A lower bound from overlapping impurity models for a C₁₄H₁₄ dication with one hexagon in the Hubbard model

The neutral parent is C₁₄H₁₄, with the SMILES [CH2]C([CH2])=CC=CC=Cc1ccccc1. Its 14 carbons, numbered in that order, have one π orbital each, and the 14 bonds are 1–2–3, 4–5–…–14, 2–4 and 9–14. The Hamiltonian is H = −t Σ hᵢⱼ + U Σ nᵢ↑nᵢ↓, where hᵢⱼ = Σσ (c†ᵢσ cⱼσ + h.c.) hops along a bond. Here t = 1 and U = 2, so energies are in units of t.

We bound E₀, the lowest energy of this finite lattice model with 12 π electrons, by writing H as small impurity models plus free electrons.

Bounds are rounded outwards (lower ones down, upper ones up). Gaps and their percentages come from the printed numbers.

The Hückel levels are ±2.159, ±1.938, ±1.605, ±1.226, ±1, ±0.708 and 0 (twice), so 12 free electrons close a shell below a gap of 0.708. The best determinant found, which breaks spin symmetry with |n↑ − n↓| up to 0.35, gives −11.947 and a matrix-product state of bond dimension 320 gives E₀ ≤ −12.807. The difference, 0.860, serves as the correlation energy.

Let P be the spin-summed density matrix of free electrons at a temperature τ. For τ = 0.5, the best of seven tried for single atoms, the chemical potential is −0.38 and the occupations, each rounded from its full value, are 1.94, 1.92, 1.84, 1.69, 1.55, 1.32, 0.64 (×2), 0.20, 0.12, 0.08, 0.04, 0.02 and 0.01. In P, atom i is tied to just one other orbital, its bath fᵢ ∝ Σ Pᵢⱼcⱼ over j ≠ i. Since 2n↑n↓ = (n − 1)² + (n − 1), we take from H, for each atom, the two-orbital piece (nᵢ − 1)² − vΣσ(c†ᵢσfᵢσ + h.c.) + a(nᵢ − 1) + b(Σσ f†ᵢσfᵢσ − 1), with fᵢ normalized. What remains has no interaction, and the lowest energies of all the parts add up to a lower bound, although the fᵢ overlap. A piece's lowest energy is taken over all electron numbers. Below, fᵢ is row i of 100P, rounded and without its smallest entries, for the first of the equivalent atoms; v, a and b are tuned; and the slack is the piece's mean in the symmetry-averaged trial state less its bound.

atoms | fᵢ ∝ | v | a | b | energy ≥ | slack
1, 3 | 54c₂ + 11c₃ − 8c₅ + 7c₄ − 3c₆ | 0.19 | 0.93 | 0.1 | −0.2232 | 0.051
2 | 54c₁ + 54c₃ + 46c₄ − 7c₆ + 5c₅ | 0.85 | 0.87 | 0.51 | −1.2926 | 0.037
4 | 56c₅ + 46c₂ + 8c₆ − 8c₇ + 7c₁ + 7c₃ − 3c₈ | 0.39 | 0.67 | 0.26 | −0.4545 | 0.106
5 | 56c₄ + 54c₆ − 8c₁ − 8c₃ − 8c₈ + 7c₇ + 5c₂ | 0.51 | 0.68 | 0.38 | −0.6515 | 0.064
6 | 54c₅ + 54c₇ + 8c₄ + 8c₈ − 7c₂ − 7c₉ − 3c₁ − 3c₃ | 0.44 | 0.66 | 0.31 | −0.5330 | 0.069
7 | 56c₈ + 54c₆ − 8c₄ + 7c₅ − 7c₁₀ − 7c₁₄ + 5c₉ | 0.47 | 0.67 | 0.34 | −0.5834 | 0.082
8 | 56c₇ + 48c₉ − 8c₅ + 8c₆ + 6c₁₀ − 6c₁₁ − 6c₁₃ + 6c₁₄ − 4c₁₂ − 3c₄ | 0.49 | 0.84 | 0.35 | −0.6474 | 0.056
9 | 50c₁₀ + 50c₁₄ + 48c₈ − 14c₁₂ − 7c₆ + 5c₇ + 3c₁₁ + 3c₁₃ | 0.66 | 0.79 | 0.54 | −0.9241 | 0.073
10, 14 | 57c₁₁ + 50c₉ − 15c₁₃ − 7c₇ + 6c₈ + 6c₁₂ + 3c₁₄ | 0.46 | 0.64 | 0.33 | −0.5636 | 0.073
11, 13 | 57c₁₀ + 55c₁₂ − 15c₁₄ − 6c₈ + 5c₁₃ + 3c₉ | 0.61 | 0.65 | 0.41 | −0.8284 | 0.053
12 | 55c₁₁ + 55c₁₃ − 14c₉ + 6c₁₀ + 6c₁₄ − 4c₈ | 0.47 | 0.65 | 0.35 | −0.5861 | 0.077

The 14 pieces add up to at least −8.903. H's one-body matrix less theirs has eigenvalues e = −2.143, −1.943, −1.636, −1.297, −1.008, −1.007, −1.006, −1.003, −1.000, −0.999, −0.887, −0.674, −0.312 and −0.074, and the remainder is Σ e(n − 1) over those orbitals, plus (U/2)(12 − 14) = −2. With 12 electrons Σ e(n − 1) is at least −3.080, so E₀ ≥ −2 − 3.08 − 8.903 = −13.983. The 14 pieces' slacks add up to 0.918, which is 78% of the 1.176 between this and the upper bound. The pieces take so much hopping that the gap at the Fermi level shrinks from 0.708 to almost nothing in the remainder.

With P unrounded, τ sets how far the baths reach. A piece can also be a bond with its baths (orthogonalized to it and each other), any one-body terms and tuned shares of U. Each bound is found and verified in about 0.7 s for atoms and 2.4 s for bonds, and gaps are shares of the correlation energy.

τ | neighbours' share of Σ Pᵢⱼ², i ≠ j | E₀ ≥ from 14 atoms | gap | E₀ ≥ from 14 bonds | gap
0.1 | 83% | −14.067 | 147% | −13.284 | 55%
0.2 | 87% | −14.009 | 140% | −13.288 | 56%
0.3 | 91% | −13.993 | 138% | −13.286 | 56%
0.5 | 95% | −13.964 | 135% | −13.245 | 51%
0.7 | 98% | −14.001 | 139% | −13.238 | 50%
1 | 99% | −14.092 | 149% | −13.290 | 56%
2 | 99.8% | −14.219 | 164% | −13.390 | 68%

At τ = 0.7, the 16 connected triples with their baths (up to six orbitals, 71 s) give E₀ ≥ −12.977, a gap of 20%. Without baths, the bounds and gaps are −17.274 (519%) for atoms, −15.808 (349%) for bonds, −14.177 (159%) for triples and −13.459 (76%) for connected sets of four. At best, −12.977 ≤ E₀ ≤ −12.807. At other U, the best of those temperatures give:

U | best determinant | E₀ ≤ | τ | E₀ ≥ from atoms | gap | τ | E₀ ≥ from bonds | gap
0.5 | −15.928 | −15.982 | 0.1 | −16.076 | 174% | 0.1 | −16.014 | 59%
1 | −14.591 | −14.809 | 0.1 | −15.169 | 165% | 0.1 | −14.926 | 54%
4 | −8.163 | −10.042 | 1 | −12.370 | 124% | 1 | −11.124 | 58%
8 | −5.500 | −7.545 | 2 | −11.070 | 172% | 1 | −9.113 | 77%